Young-diagram inequalities for an SU(4) strip with three sites, two triangles and five squares per cell

For each n ∈ ℤ, the sites aₙ, bₙ and cₙ have four states (colours), P swaps two sites, and

H = Σₙ [P(aₙ, bₙ) + 2 [P(aₙ, cₙ) + P(cₙ, bₙ₊₁) + P(bₙ, aₙ₊₁) + P(cₙ, cₙ₊₁)] + P(aₙ, aₙ₊₁) + P(bₙ, bₙ₊₁)].

Bound the ground-state energy per cell, e, in exact rationals.

Bounds are rounded outwards (lower ones down, upper ones up), but values after ≈ are rounded to the nearest. The gap and percentages come from the printed bounds.

Averaged over n, let x = ⟨P(aₙ, bₙ)⟩, y = ⟨P(aₙ, cₙ) + P(cₙ, bₙ₊₁)⟩/2, z = ⟨P(aₙ, aₙ₊₁) + P(bₙ, bₙ₊₁)⟩/2, u = ⟨P(bₙ, aₙ₊₁)⟩ and v = ⟨P(cₙ, cₙ₊₁)⟩, so that e = x + 4y + 2z + 2u + 2v. A block here is two groups of sites, with one coupling inside each and one between them. The sum P(A) of all swaps in a group equals Σ(column − row) over the boxes of its Young diagram, which has at most four rows and is written by row lengths. The swaps across are P(A; B) = P(A ∪ B) − P(A) − P(B), and α⊗β → γ gives the diagrams of A, B and A ∪ B. A block's lowest level, averaged over its images under the lattice's symmetries, is a linear inequality on the means, and a linear program combines these.

Single bonds give x ≥ −1, y ≥ −1, z ≥ −1, u ≥ −1 and v ≥ −1, so e ≥ −1 − 4 − 2 − 2 − 2 = −11. Such blocks of three or four gain nothing in x, y, z, u and v alone.

Blocks of five sites:
- P(a₁, b₂, c₂; c₁, a₂) is least for [21]⊗[11] → [2111], at −5 − 0 + 1 = −4, so x + 3y + z + v ≥ −4 (the last optimum had −6).
- P(a₁, b₁, b₂, a₃; a₂) is least for [211]⊗[1] → [2111], at −5 + 2 = −3, so x + 2z + u ≥ −3 (was −4).
- P(a₁, b₁, c₂, a₃; a₂) is least for [211]⊗[1] → [2111], at −5 + 2 = −3, so y + 2z + u ≥ −3 (was −4).
- P(c₁, a₂, b₃, c₃; c₂) is least for [211]⊗[1] → [2111], at −5 + 2 = −3, so y + v ≥ −3/2 (was −2).
Then e = (4/5)(x + 3y + z + v) + (1/5)(x + 2z + u) + (2/5)(y + 2z + u) + (6/5)(y + v) + (7/5)u ≥ −16/5 − 3/5 − 6/5 − 9/5 − 7/5 = −41/5 = −8.2. An optimal point is x = −3/5, y = −3/5, z = −7/10, u = −1, v = −9/10.

Blocks of six sites:
- P(a₁, b₁, b₂, c₂, a₃; a₂) is least for [221]⊗[1] → [2211], at −5 + 2 = −3, tied with [311]⊗[1] → [3111], so x + y + 2z + u ≥ −3 (was −18/5).
Then e = (1/3)(x + y + 2z + u) + (2/3)(x + 3y + z + v) + (1/3)(y + 2z + u) + (4/3)(y + v) + (4/3)u ≥ −1 − 8/3 − 1 − 2 − 4/3 = −8. An optimal point is x = 0, y = −1, z = −1/2, u = −1, v = −1/2.

Bring in the uncoupled p = ⟨P(bₙ, cₙ) + P(cₙ, aₙ₊₁)⟩/2, which must cancel in the end:
- P(a₁, b₁, b₂, c₂; c₁, a₂) is least for [211]⊗[2] → [2211], at −5 + 2 − 1 = −4, tied with [22]⊗[11] → [2211], [22]⊗[2] → [222] and [31]⊗[11] → [3111], so x + 3y + z + u + v + p ≥ −4.
- 2P(a₁, b₂, c₂; c₁, a₂) − P(c₁, a₂) is least for [111]⊗[2] → [2111], at 2(−5 + 3 − 1) − 1 = −7, tied with [21]⊗[11] → [2111] and [21]⊗[2] → [221], so 2x + 6y + 2z + 2v − p ≥ −7.
- 2P(a₁, b₁; a₂) − P(a₁, b₁) is least for [11]⊗[1] → [111], at 2(−3 + 1) − (−1) = −3, tied with [2]⊗[1] → [21], so −x + 2z + 2u ≥ −3.
- 2P(c₁, a₂; c₂) − P(c₁, a₂) is least for [11]⊗[1] → [111], at 2(−3 + 1) − (−1) = −3, tied with [2]⊗[1] → [21], so 2y + 2v − p ≥ −3.
Then e = (2/5)(x + y + 2z + u) + (2/3)(x + 3y + z + u + v + p) + (1/15)(2x + 6y + 2z + 2v − p) + (1/5)(−x + 2z + 2u) + (3/5)(2y + 2v − p) + (8/15)u ≥ −6/5 − 8/3 − 7/15 − 3/5 − 9/5 − 8/15 = −109/15 ≈ −7.2667. An optimal point is x = −1/5, y = −3/5, z = −3/5, u = −1, v = −11/15, p = 1/3.

All two-group blocks of up to six among seven consecutive sites (ordered a₁, b₁, c₁, a₂, …), with 12 unknowns, give e ≥ −236/33 ≈ −7.1515 from 11 inequalities, a separate certificate that is not printed. The uncoupled p was picked with hindsight, by trying subsets of the means in this program's certificate.

From above, take products of antisymmetrized blocks. A swap is −1 inside one, and between blocks its mean is the chance of equal colours. Periods of 1, 2, 3 and 4 cells were searched.
- Single sites, repeated every two cells: give colour 1 to a₁, c₂, colour 2 to b₁, c₁, colour 3 to a₂ and colour 4 to b₂. Then x = 0, y = 0, z = 0, u = 0 and v = 0, so e ≤ 0.
- Pairs, repeated every two cells: antisymmetrize b₁a₂ in colours {1, 2} and b₂a₃ in colours {3, 4}; give colour 1 to c₁ and colour 3 to c₂. Then x = 0, y = 0, z = 0, u = −1 and v = 0, so e ≤ −2.
- Up to four sites, repeated every four cells: antisymmetrize a₁c₁a₂c₂ in a singlet, b₂a₃b₃a₄ in a singlet and c₃b₄c₄b₅ in a singlet. Then x = (3×1/4 − 1)/4 = −1/16, y = (−4×1 + 4×1/4)/8 = −3/8, z = (−4×1 + 4×1/4)/8 = −3/8, u = (2×1/4 − 2×1)/4 = −3/8 and v = (−2×1 + 2×1/4)/4 = −3/8, so e ≤ −61/16 = −3.8125.

Numerically, weighted clusters of 8 sites certify e ≥ −6.463 (0.8 s for the best cluster tried), and a matrix-product state of bond dimension 32 certifies e ≤ −4.975 (29 s). The gap between the rational bounds −236/33 (from all two-group blocks) and −61/16 is 3.34, about 43% of the best upper bound's depth below the infinite-temperature energy of 2.75.

The matrix-product state has x = −0.417, y = −0.471, z = −0.209, u = −0.726, v = −0.403 and p = 0.284 (uncertified).

With coupling J on the y, u and v bonds, e = x + 2Jy + 2z + Ju + Jv. Keep to coupled pairs. Other blocks then matter too:
- 2P(b₁, a₂; a₁) − P(b₁, a₂) is least for [11]⊗[1] → [111], at 2(−3 + 1) − (−1) = −3, tied with [2]⊗[1] → [21], so 2x + 2z − u ≥ −3.

J | optimal x, y, z, u, v | e ≥
0 to 1/4 | −2/3, 0, −1, −1/3, −1 | −8/3 − (4/3)J
1/4 to 1 | −1/2, −1/2, −1, 0, −1 | −5/2 − 2J
1 to 4 | 0, −1, −1/2, −1, −1/2 | −1 − (7/2)J